Delsarte–Yudin bounds for 140 axes on ℝP⁶ with the Riesz repulsion 1/r⁴

N = 140 undirected axes in ℝ⁷ act as classical particles. Two at an angle θ have the distance r = sin θ. The energy E sums 1/r⁴ over all 9730 pairs, and E₀ is its minimum.

Bounds are rounded outwards (lower ones down, upper ones up). Gaps come from the printed bounds, and shares of the gap are rounded so that they add up.

With t = cos²θ, a pair has f(t) = 1/(1 − t)². The zonal polynomials of ℝP⁶ are P₁ = (7t − 1)/6, P₂ = (33t² − 18t + 1)/16, P₃ = (143t³ − 143t² + 33t − 1)/32, P₄ = (4199t⁴ − 6188t³ + 2730t² − 364t + 7)/384, … By the addition theorem, each structure factor S_k = 1 + (1/70) Σ_pairs P_k(t) is a sum of squares. For h = Σ c_k P_k,
E = 9800 c₀ − 70 h(1) + Σ_pairs (f − h) + 70 Σ_(k≥1) c_k S_k,
so E₀ ≥ 9800 c₀ − 70 h(1) if h ≤ f and c₁, c₂, … ≥ 0.

Where should h touch f? The uniform moments are ⟨t^j⟩ = 1/7, 1/21, 5/231, 5/429, … If S₁ to S_m vanished, a particle's 139 partners would have Σ t^j = 140⟨t^j⟩ − 1 = 19, 17/3, 67/33, 271/429, … up to j = m. Rule m, the Gauss or Radau quadrature for these sums, puts w partners at each root t of a polynomial. As f's derivatives are nonnegative, its Hermite interpolant there is an h ≤ f. Each has c_k ≥ 0, and proves E₀ ≥ 70 Σ w f. The last column is the rule's own 1 + Σ w P_(m+1)(t), which no real configuration can make negative. All entries are calculated from the unrounded t and w.
m | polynomial | t (w) | f(t) | lower bound | S_(m+1)
1 | 139t − 19 | 0.137 (139) | 1.342 | 13055 | −6.3
2 | t(57t − 17) | 0 (75.29), 0.298 (63.71) | 1.000, 2.031 | 14325 | −1.5
3 | 66t² − 27t + 1 | 0.041 (98.37), 0.368 (40.63) | 1.088, 2.503 | 14608.7 | 1.2
At m = 4, the rule has a root outside (0, 1). Rule 3 has S₅ = 2.1, S₆ = −0.40, S₇ = 1.7, S₈ = 0.89, S₉ = 1.0.

For an explicit h of degree 3, round the nodes to 0.05, 0.05, 0.35, 0.35 (doubled where h is tangent). Calculated unrounded and shown to 5 decimals, f's divided differences are
order 0: 1.10803, 1.10803, 2.36686, 2.36686
order 1: 2.3327, 4.1961, 7.28266
order 2: 6.21134, 10.28852
order 3: 13.59061
h = 1.10803 + 2.3327(t − 0.05) + 6.21134(t − 0.05)² + 13.59061(t − 0.05)²(t − 0.35)
= 0.99503 + 2.22122t + 0.09556t² + 13.59061t³
= 1.61107 + 5.61438 P₁ + 6.63572 P₂ + 3.04126 P₃.
Here f − h = (t − 0.05)²(t − 0.35)² f⁽⁴⁾(ξ)/24 ≥ 0, h(1) = 16.9024 and E₀ ≥ 14605.

Rule 3 violates S₆ ≥ 0. Linear programs go further, with h ≤ f proved in interval arithmetic.
degree | k > 3 held at S_k ≈ 0 | nearest shells t (w) with w ≥ 0.01, uncertified | lower bound | next S_k ≤ −0.002 (k ≤ 16) | seconds
6 | 6 | 0 (23.11), 0.059 (77.06), 0.373 (38.83) | 14618.1 | – | 0.03

The best of 501 numerical descents has, numerically, 140 inequivalent sites, with t from 0 to 0.499. Its verified energy gives 14618.1 ≤ E₀ ≤ 14674.9. Random positions average 18244, so the correlation energy (the amount that the upper bound saves) is 3569. Relative to the correlation energy, the gap is 45% at degree 1, 9.8% at 2, 1.9% at 3 and 1.6% at 6.

Of the remaining gap of 56.8, Σ (f − h) supplies 58.7% (all shares are uncertified, and from unrounded values). Here the trial's pairs are assigned to the relaxed optimum's nearest shell in t:
r | partners, relaxed | partners, trial | share of gap
0.792 | 38.8 | 37.43 | 46.2%
0.970 | 77.1 | 53.4 | 11.6%
1.000 | 23.1 | 48.17 | 0.9%
The S_k supply 41.3%. Forbidding P_k at degree 6 adds the last column to the relative gap. A 0 means zero within the solvers' tolerance.
k | c_k | relaxed S_k | trial S_k | share of gap | loss
1 | 5.74 | 0 | 0.00012 | 0.1% | 122%
2 | 6.99 | 0 | 0.0013 | 1.1% | 40%
3 | 3.33 | 0 | 0.017 | 7.1% | 7.0%
4 | 0 | 1.3 | 1.6 | 0% | 0
5 | 0 | 1.9 | 1.2 | 0% | 0
6 | 0.367 | 0 | 0.73 | 33.0% | 0.26%

No slack term can exceed the gap, so a ground state has every r ≥ 0.34 (by interval bounds on the last f − h; the trial's least is 0.708) and S₁ ≤ 56.8/(70c₁) ≤ 0.15.